Ising model on the breathing pyrochlore lattice, with J₁, J₂, J₃ and Y

The infinite breathing pyrochlore lattice has sites (0,0,0), (2,2,0), (2,0,2), (0,2,2), repeated with periods (5,5,0), (5,0,5) and (0,5,5), with metric R² = x² + y² + z². Each site has a spin σ = ±1, and H = Σ J σᵢσⱼ + Σ Y σᵢσⱼσₖσₗ, counting each pair once, with couplings labelled by symmetry class. Y acts on every image of the regular tetrahedron (0,−3,−3), (−3,0,−3), (−3,−3,0), (0,0,0) (1/4 per site).

class | R² | example | pairs per site
1 | 8 | (0,0,0) to (2,2,0) | 3/2
2 | 18 | (−3,−3,0) to (0,0,0) | 3/2
3 | 38 | (0,0,0) to (5,−3,2) | 6

Bound the ground-state energy per site, E₀, for (J₁, J₂, J₃, Y) = (10, 6, −7, 3), (12, −3, −2, 3), (5, −1, −1, −1) and (4, −2, −1, −1).

With spatial averages C = ⟨σᵢσⱼ⟩ and U = ⟨σᵢσⱼσₖσₗ⟩, the energy per site is E = (3/2)J₁C₁ + (3/2)J₂C₂ + 6J₃C₃ + (1/4)YU. An inequality that holds in every state of a small cluster can be averaged over all the cluster's symmetry images. That makes it a linear constraint on these moments in any configuration, periodic or not. Below, a, b, c, … are the values on a cluster's sites, in order, and brackets give the classes of their pairs. Each step adds a constraint that the last optimum violates, and minimizes E again. The steps were picked from a wider search, with the final certificate known.

For (10, 6, −7, 3), E = 15C₁ + 9C₂ − 42C₃ + (3/4)U. Term by term, E ≥ −267/4 at the moments (C₁, C₂, C₃, U) = (−1, −1, 1, −1).
On the triangle a (0,0,0), b (2,2,0), c (5,−3,2) [ab in class 1; ac, bc in 3], ⟨(a+b−c)²⟩ = 3 + 2C₁ − 4C₃ ≥ 1, as the sum is odd, so L₁ = 1 + C₁ − 2C₃ ≥ 0. It was −2 at the last optimum; now linear programming gives E ≥ −147/4 at (1, −1, 1, −1).
On the triangle a (−5,2,−3), b (−3,−3,0), c (0,0,0) [bc in 2; ab, ac in 3], (b+c−a)² ≥ 1 gives L₂ = 1 + C₂ − 2C₃ ≥ 0. It was −2; now E ≥ −99/4 at (−1, −1, 0, −1).
On (−3,0,−3), (−3,−3,0), (0,0,0) [all pairs in class 2], (a+b+c)² ≥ 1 gives L₃ = 1 + 3C₂ ≥ 0. It was −2; now E ≥ −91/4 at (−1/3, −1/3, 1/3, −1).
On the regular tetrahedron a (0,−3,−3), b (−3,0,−3), c (−3,−3,0), d (0,0,0) [all pairs in class 2; abcd in U], ⟨(1−a)(1−b)(1−c)(1−d) + (1+a)(1+b)(1+c)(1+d)⟩ = 2 + 12C₂ + 2U, so L₄ = 1 + 6C₂ + U ≥ 0. It was −2; now E ≥ −87/4 at (0, 0, 1/2, −1).
The certificate is E + 87/4 = 15L₁ + 6L₂ + (1/2)L₄ + (1/4)(1 + U), in which no term is negative. From above, a search of periodic cells suggests σ = +1 only at (2,5,−3), (0,0,0), (5,−3,2), (−3,2,5), with periods (10,0,0), (0,10,0), (0,0,10) (16-site cell). Per cell 12 of 24, 12 of 24 and 24 of 96 pairs are antiparallel, which matches the optimum, so E₀ = −87/4.
Relative to the ordering energy (a uniformly random configuration’s energy minus this one’s), 87/4, the gap went 207%, 69%, 14%, 4.6%, 0, and dropping one constraint reopens it to 124% (L₁), 34% (L₂) or 4.6% (L₄). For general couplings the multipliers are 3J₁/2 on L₁, (−3J₁ − 6J₃)/2 on L₂, (J₁ + J₂ + 2J₃)/4 on L₄ and (Y − J₁ − J₂ − 2J₃)/4 on (1 + U). Varying J₂ alone, the proof holds for 4 ≤ J₂ ≤ 7. Above 7 the structure is beaten by σ = −1 only where 2x + y ≡ 0, 6, 7, 9 mod 10 (8-site cell), with moments (−1/3, −1/3, 1/3, 1).

For (12, −3, −2, 3), E = 18C₁ − (9/2)C₂ − 12C₃ + (3/4)U. With L₁ to L₄, E ≥ −93/4 at (−1, 1, 0, −1).
On (0,0,0), (2,2,0), (2,0,2) [all pairs in class 1], (a+b+c)² ≥ 1 gives L₅ = 1 + 3C₁ ≥ 0. It was −2; now E ≥ −61/4 at (−1/3, 1, 1/3, −1).
On (−3,−3,0), (0,0,0), (2,0,2) [bc in 1; ab in 2; ac in 3], (b+c−a)² ≥ 1 gives L₆ = 1 + C₁ − C₂ − C₃ ≥ 0. It was −2/3; now E ≥ −49/4 at (−1/3, 1/3, 1/3, −1).
On the regular tetrahedron a (0,−3,−3), b (−3,0,−3), c (−3,−3,0), d (0,0,0), add these lines, whose means follow the arrows:
  −(ab + ac + ad + bc + bd + cd) → −6C₂
  3abcd → 3U
Over 2⁴ states the least sum is −3, so L₇ = 1 − 2C₂ + U ≥ 0. It was −2/3; now E ≥ −47/4 at (−1/3, 1/3, 1/3, −1/3).
On a (0,−3,−3), b (7,−3,0), c (0,0,0), d (2,2,0), e (5,−3,2), f (2,0,2) [be, cd, cf, df in 1; ac, ef in 2; ad, af, bf, ce, de in 3; ae, bd in a further class 4, with R² = 50; ab, bc in a further class 5, with R² = 58], ⟨(c+d+2f−a−b−e)²⟩ = 9 + 12C₁ − 6C₂ − 14C₃ ≥ 1, so L₈ = 4 + 6C₁ − 3C₂ − 7C₃ ≥ 0. It was −4/3; now E ≥ −285/28 at (−1/3, 0, 2/7, −1).
On a (2,−3,−5), b (0,−3,−3), c (7,−3,0), d (0,0,0), e (2,2,0), f (5,−3,2), g (2,0,2) [ab, cf, de, dg, eg in 1; bd, fg in 2; ad, be, bg, cg, df, ef in 3; ac, ae, bf, ce in 4; af, ag, bc, cd in 5], ⟨(a+b+c−d−e+f−g)²⟩ = 7 + 10C₁ − 4C₂ − 12C₃ ≥ 1, so L₉ = 3 + 5C₁ − 2C₂ − 6C₃ ≥ 0. It was −8/21; now E ≥ −113/12 at (−1/3, 0, 2/9, −1).
The certificate is E + 113/12 = (8/3)L₅ + (1/4)L₇ + 2L₉ + (1/2)(1 + U). Take σ = −1 only at (−3,0,−3), (5,2,−3), (−3,−3,0), (0,0,0), (10,0,0), (5,5,0), (−3,7,0), (5,−3,2), (−8,0,2), (0,2,2), (−3,5,2), (−3,2,5), with periods (10,5,−5), (10,−5,5), (5,10,5) (24-site cell). Per cell 24 of 36, 18 of 36 and 56 of 144 pairs are antiparallel, which matches the optimum, so E₀ = −113/12.
Relative to the ordering energy, 113/12, the gap went 147%, 62%, 30%, 25%, 8.1%, 0, and dropping one constraint reopens it to 57% (L₅), 3.5% (L₇) or 8.1% (L₉). The simpler choice of σ = −1 only at (2,5,−3), (0,0,0), (5,−3,2), (0,2,2), (−3,5,2), (2,−3,5), (5,0,5), (−3,2,5), with periods (10,0,0), (0,10,0), (0,0,10) (16-site cell) has moments (−1/3, 0, 1/6, −1), so the certificate's nonzero term is L₉ = 1/3, and it lies 2·(1/3) = 2/3 above the lower bound.

For (5, −1, −1, −1), E = (15/2)C₁ − (3/2)C₂ − 6C₃ − (1/4)U. With L₁ to L₉, E ≥ −17/4 at (−1/3, −1/3, 1/3, 1).
The certificate is E + 17/4 = (1/6)L₃ + (5/6)L₅ + L₉ + (1/4)(1 − U). Take σ = −1 only where 2x + y ≡ 0, 6, 7, 9 mod 10 (8-site cell). Per cell 8 of 12, 8 of 12 and 16 of 48 pairs are antiparallel, which matches the optimum, so E₀ = −17/4.
Relative to the ordering energy, 17/4, dropping one constraint reopens the gap to 39% (L₅) or 7.8% (L₉). Dropping just L₃ costs nothing. As C₃ = 1/3 − (1/9)L₃ + (5/18)L₅ − (1/6)L₉, any configuration within ε of E₀ has 1/3 − (2/3)ε ≤ C₃ ≤ 1/3 + (1/3)ε.

For (4, −2, −1, −1), E = 6C₁ − 3C₂ − 6C₃ − (1/4)U. With L₁ to L₉, E ≥ −17/4 at (−1/3, 2/3, 0, 1).
On a (−3,0,−3), b (−3,−3,0), c (0,0,0), d (2,2,0), e (2,0,2), f (0,2,2), add:
  2(cd + ce + cf + de + df + ef) → 12C₁
  −(ac + bc) − 2ab → −4C₂
  −(af + bf) − 2(ad + be) → −6C₃
Over 2⁶ states the least sum is −6, so L₁₀ = 3 + 6C₁ − 2C₂ − 3C₃ ≥ 0. It was −1/3; now E ≥ −217/52 at (−3/13, 9/13, 1/13, 1).
On a (0,−3,−3), b (−3,0,−3), c (−3,−3,0), d (0,0,0), e (2,2,0), f (2,0,2), g (0,2,2), add:
  2(de + df + dg) + ef + eg + fg → 9C₁
  −(ad + bd + cd) → −3C₂
  −(ae + af + be + bg + cf + cg) → −6C₃
  −abcd → −U
Over 2⁷ states the least sum is −5, so L₁₁ = 5 + 9C₁ − 3C₂ − 6C₃ − U ≥ 0. It was −8/13; now E ≥ −81/20 at (−1/15, 11/15, 1/5, 1).
On a (2,−3,−5), b (5,0,−5), c (2,−5,−3), d (0,−3,−3), e (−3,0,−3), f (7,0,−3), g (5,2,−3), k (5,−5,0), l (−3,−3,0), m (7,−3,0), o (0,0,0), p (2,2,0), r (5,−3,2), s (2,0,2), add:
  3(ad + cd + op + os) + 2(ac + ps) + bf + bg + fg + km + kr + mr → 22C₁
  −(ab + ck + de + dl + el + eo + gp + lo + rs) − 2fm − 3do → −14C₂
  −(ak + ao + bc + bd + bm + co + dk + dp + ds + fk + fr + gm + go + gs + or + pr) − 2(ae + cl + ep + ls) → −24C₃
  −delo → −U
Over 2¹⁴ states the least sum is −17, so L₁₂ = 17 + 22C₁ − 14C₂ − 24C₃ − U ≥ 0. It was −8/15; now E ≥ −209/52 at (−3/13, 9/13, 1/13, 5/13).
The certificate is E + 209/52 = (9/13)L₆ + (6/13)L₉ + (5/26)L₁₁ + (3/52)L₁₂. Take σ = −1 only at (−3,0,−3), (−3,−3,0), (0,0,0), (−8,2,0), (−5,5,0), (−8,0,2), (0,2,2), (−3,5,2), (5,7,2), (0,−5,5), (−5,0,5), (−3,2,5), (0,5,5), (2,7,5), (5,2,7), (2,5,7), with periods (10,10,0), (10,0,10), (0,10,10) (32-site cell). Per cell 30 of 48, 6 of 48 and 96 of 192 pairs are antiparallel, and the moments are (−1/4, 3/4, 0, 1/2), so −209/52 ≤ E₀ ≤ −31/8. The gap, (6/13)·(1/4) + (3/52)·(1/2) = 15/104, comes from L₉ = 1/4 and L₁₂ = 1/2. The search did not close it.
Relative to the ordering energy, 31/8, the gap went 9.7%, 7.7%, 4.5%, 3.7%, and dropping one constraint widens it to 5.6% (L₁₁) or 4.5% (L₁₂). Dropping just L₆ or L₉ costs nothing. The simpler choice of σ = −1 only at (−3,−3,0), (0,0,0), (−8,2,0), (0,2,2), (−3,5,2), (0,5,5), with periods (5,0,5), (5,10,−5), (−5,10,5) (16-site cell) has moments (−1/6, 2/3, 1/24, 1), so the certificate's nonzero terms are L₆ = 1/8, L₉ = 7/12, L₁₁ = 1/4 and L₁₂ = 2, and it lies (9/13)·(1/8) + (6/13)·(7/12) + (5/26)·(1/4) + (3/52)·2 = 27/52 above the lower bound.

The searches whose results were kept took 0.6 s.